A rotor, row by row in Fourier space

(a) A particle on a ring has H = (p − 1/4)² + V on 2π-periodic functions, with p = −i d/dθ and V = −cos θ + 4 cos 2θ. Enclose its lowest energy E₀.
(b) As in (a), with H = (p − 1/2)² + V.

Bounds are rounded outwards (lower ones down, upper ones up). Gaps and percentages come from the rounded numbers as printed.

(a) On e^(inθ), H has the diagonal dₙ = (n − 1/4)², with −1/2 at distance 1 and 2 at distance 2. For weights wₙ > 0, 2|ab| ≤ ta² + b²/t with t = wₘ/wₙ on each link shows that H ≥ E if (dₙ − E)wₙ ≥ Σ|Hₙₘ|wₘ, summed over m ≠ n, in every row. Start from w = 1 and raise the weights to the least integers that work.

For E = −8/3 the weights are 2, 3, 6, 8, 7, 4, 2 at n = −3, …, 3:
  n = −3: (635/48)·2 = 635/24 ≥ (1/2)(1 + 3) + 2(1 + 6) = 16
  n = −2: (371/48)·3 = 371/16 ≥ (1/2)(2 + 6) + 2(1 + 8) = 22
  n = −1: (203/48)·6 = 203/8 ≥ (1/2)(3 + 8) + 2(2 + 7) = 47/2
  n = 0: (131/48)·8 = 131/6 ≥ (1/2)(6 + 7) + 2(3 + 4) = 41/2
  n = 1: (155/48)·7 = 1085/48 ≥ (1/2)(8 + 4) + 2(6 + 2) = 22
  n = 2: (275/48)·4 = 275/12 ≥ (1/2)(7 + 2) + 2(8 + 1) = 45/2
  n = 3: (491/48)·2 = 491/24 ≥ (1/2)(4 + 1) + 2(7 + 1) = 37/2
Further out w = 1, the left side is at least 803/48 and the right at most 23/2. So E₀ ≥ −8/3 > −2.667.

For E = −12/5 the weights are 2, 5, 13, 26, 38, 33, 19, 8, 3 at n = −4, …, 4:
  n = −4: (1637/80)·2 = 1637/40 ≥ (1/2)(1 + 5) + 2(1 + 13) = 31
  n = −3: (1037/80)·5 = 1037/16 ≥ (1/2)(2 + 13) + 2(1 + 26) = 123/2
  n = −2: (597/80)·13 = 7761/80 ≥ (1/2)(5 + 26) + 2(2 + 38) = 191/2
  n = −1: (317/80)·26 = 4121/40 ≥ (1/2)(13 + 38) + 2(5 + 33) = 203/2
  n = 0: (197/80)·38 = 3743/40 ≥ (1/2)(26 + 33) + 2(13 + 19) = 187/2
  n = 1: (237/80)·33 = 7821/80 ≥ (1/2)(38 + 19) + 2(26 + 8) = 193/2
  n = 2: (437/80)·19 = 8303/80 ≥ (1/2)(33 + 8) + 2(38 + 3) = 205/2
  n = 3: (797/80)·8 = 797/10 ≥ (1/2)(19 + 3) + 2(33 + 1) = 79
  n = 4: (1317/80)·3 = 3951/80 ≥ (1/2)(8 + 1) + 2(19 + 1) = 89/2
Further out w = 1, the left side is at least 1997/80 and the right at most 20. So E₀ ≥ −12/5 = −2.4.

The amplitudes −4, −1, 13, 4, −6, −1, 1 from n = −2 give E₀ ≤ [81 + 25/16 + 169/16 + 9 + 441/4 + 121/16 + 225/16 − (4 − 13 + 52 − 24 + 6 − 1) + 4(−52 − 4 − 78 − 4 − 6)]/(16 + 1 + 169 + 16 + 36 + 1 + 1) = −61/40 = −1.525.

So −2.400 ≤ E₀ ≤ −1.525, a gap of 35% of the zero-point energy (2.48). Numerically (uncertified) E₀ ≈ −1.5492. On the same scale the lower bounds −2.667 and −2.400 miss it by 45% and 34%, and the upper by 0.98%. Weights ignore the links' signs, and so can't pass about −2.350, the numerical level with every link made negative.

(b) On e^(inθ), H has the diagonal dₙ = (n − 1/2)², with −1/2 at distance 1 and 2 at distance 2.

For E = −8/3 the weights are 2, 4, 6, 6, 4, 2 at n = −2, …, 3, and by symmetry half the rows suffice:
  n = 1: (35/12)·6 = 35/2 ≥ (1/2)(6 + 4) + 2(4 + 2) = 17
  n = 2: (59/12)·4 = 59/3 ≥ (1/2)(6 + 2) + 2(6 + 1) = 18
  n = 3: (107/12)·2 = 107/6 ≥ (1/2)(4 + 1) + 2(6 + 1) = 33/2
Further out w = 1, the left side is at least 179/12 and the right at most 23/2. So E₀ ≥ −8/3 > −2.667.

For E = −12/5 the weights are 3, 7, 15, 24, 24, 15, 7, 3 at n = −3, …, 4, and by symmetry half the rows suffice:
  n = 1: (53/20)·24 = 318/5 ≥ (1/2)(24 + 15) + 2(15 + 7) = 127/2
  n = 2: (93/20)·15 = 279/4 ≥ (1/2)(24 + 7) + 2(24 + 3) = 139/2
  n = 3: (173/20)·7 = 1211/20 ≥ (1/2)(15 + 3) + 2(24 + 1) = 59
  n = 4: (293/20)·3 = 879/20 ≥ (1/2)(7 + 1) + 2(15 + 1) = 36
Further out w = 1, the left side is at least 453/20 and the right at most 18. So E₀ ≥ −12/5 = −2.4.

The amplitudes 1, −4, −6, 13, 13, −6, −4, 1 from n = −3 give E₀ ≤ [49/4 + 100 + 81 + 169/4 + 169/4 + 81 + 100 + 49/4 − (−4 + 24 − 78 + 169 − 78 + 24 − 4) + 4(−6 − 52 − 78 − 78 − 52 − 6)]/(1 + 16 + 36 + 169 + 169 + 36 + 16 + 1) = −335/222 < −1.509.

So −2.400 ≤ E₀ ≤ −1.509, a gap of 36% of the zero-point energy (2.50). Numerically (uncertified) E₀ ≈ −1.5303. On the same scale the lower bounds −2.667 and −2.400 miss it by 45% and 35%, and the upper by 0.85%. Weights ignore the links' signs, and so can't pass about −2.350, the numerical level with every link made negative.